How much charge puts FHe¹⁰⁺'s 5gγ level at −2?

An electron in ℝ³ has H = −½Δ − λ(9/r_A + 2/r_B) in atomic units, with A and B fixed 2 apart. 5gγ is the lowest level with axial angular momentum 4. We enclose the coupling λ at which its energy is −2.

Bounds are rounded outwards (lower ones down, upper ones up), and the denominator ⟨P·WP⟩ is rounded down. Gaps come from the printed bounds.

Put ξ = (r_A+r_B)/2, η = (r_B−r_A)/2 and ψ = (x+iy)⁴e^(−2ξ)P(ξ,η), with AB along z. Times 2r_Ar_B, the equation becomes LP = λWP, with W = 22ξ + 14η ≥ 8 and
LP = −(ξ²−1)(P_ξξ − 4P_ξ) − 10ξ(P_ξ − 2P) − (1−η²)(P_ηη − 4P) + 10ηP_η.
L is symmetric for the weight [(ξ²−1)(1−η²)]⁴e^(−4ξ), under which ξ and η are independent, with ⟨ξ⟩ = 23029/8564, ⟨ξ²⟩ = 132273/17128, ⟨η²⟩ = 1/11, ⟨η⁴⟩ = 3/143, ⟨η⁶⟩ = 1/143 and ⟨η⁸⟩ = 7/2431.

λ is the lowest eigenvalue of this problem, and Temple's bound needs a floor ρ under the second. The values of 1/λ are the eigenvalues of the attraction relative to −½Δ + 2. For one charge Z they are (1/2)Z times 1/5 (once), 1/6, 1/7, …, from hydrogen's levels at m = 4. By Weyl's inequality, the sum's second is at most A's second plus B's first. So 1/λ₂ ≤ (9/2)(1/6) + (1)(1/5), and ρ = 20/19 will do. Adding the two top ones already gives λ ≥ 10/11.

L acts as
L(1) = 4 + 20ξ − 4η²,
L(η) = 14η + 20ξη − 4η³,
L(η²) = −2 + 26η² + 20ξη² − 4η⁴,
so P = 3 + 4η + 2η² has LP = 8 + 60ξ + 56η + 80ξη + 40η² + 40ξη² − 16η³ − 8η⁴ and WP = 66ξ + 42η + 88ξη + 56η² + 44ξη² + 28η³.
Then ⟨P·LP⟩/⟨P·WP⟩ ≈ 681.886/723.227, the mean, is between 0.9428 and 0.9429, so λ ≤ 0.9429. The residual f = LP − 0.94WP is
8 − 2.04ξ + 16.52η − 2.72ξη − 12.64η² − 1.36ξη² − 42.32η³ − 8η⁴.
Averaged over η, f² is about 55.88 − 31.71ξ + 5.377ξ², and its exact coefficients give ⟨f²⟩ ≤ 12.2. The variance is at most ⟨f²/W⟩/⟨P·WP⟩, and W ≥ 8 puts that under 12.2/(8×723.227) ≤ 0.00211. Temple's bound, mean − variance/(ρ − mean), is λ ≥ 0.9428 − 0.00211/(20/19 − 0.9429) ≥ 0.923.

Goerisch's device recovers what W ≥ 8 wastes: for any polynomial w, ⟨f²/W⟩ ≤ 2⟨fw⟩ − ⟨Ww²⟩ + ⟨(f−Ww)²⟩/8. From 1.53 at w = 0, the best w of degrees (0,1) in ξ and η gives 1.48 (λ ≥ 0.9241), (1,2) gives 0.569 (λ ≥ 0.9356), (1,4) gives 0.248 (λ ≥ 0.9396), (2,6) gives 0.213 (λ ≥ 0.9401) and (4,8) gives 0.208 (λ ≥ 0.9401).

At w = 0, dropping any term but the 3 from 3 + 4η + 2η² leaves [0.403, 0.972] without 4η and [0.836, 0.947] without 2η².

Lehmann's method maximizes Temple's bound over all P of given degrees in ξ and η, still with ρ = 20/19. The small w has the same degrees as P, and the large w, which the gap refers to, one more in ξ and two more in η. Each row raises whichever degree turns out to help more.
degrees | λ ≥ (small w) | λ ≥ (large w) | λ ≤ | gap/λ | time
(0,0) | 0.518 | 0.897 | 0.971 | 7.9% | 2 ms
(0,1) | 0.897 | 0.934 | 0.946 | 1.3% | 3 ms
(0,2) | 0.9321 | 0.9400 | 0.9425 | 0.27% | 4 ms
(0,3) | 0.9372 | 0.9410 | 0.9422 | 0.13% | 6 ms
(1,3) | 0.94124 | 0.94169 | 0.94186 | 0.018% | 20 ms
(1,4) | 0.941576 | 0.941769 | 0.941841 | 0.0076% | 30 ms
(2,4) | 0.941785 | 0.941819 | 0.941832 | 0.0014% | 60 ms
(3,4) | 0.9418078 | 0.9418258 | 0.9418310 | 0.00055% | 0.1 s
(3,5) | 0.9418263 | 0.9418293 | 0.9418306 | 0.00014% | 0.2 s

By scaling, charges 9 and 2 at the distance 2λ have the energy (−2)/λ². By the virial theorem, distance times energy falls as they part, so FHe¹⁰⁺ at 2 has 5gγ below (−2)/0.941831 ≤ −2.123.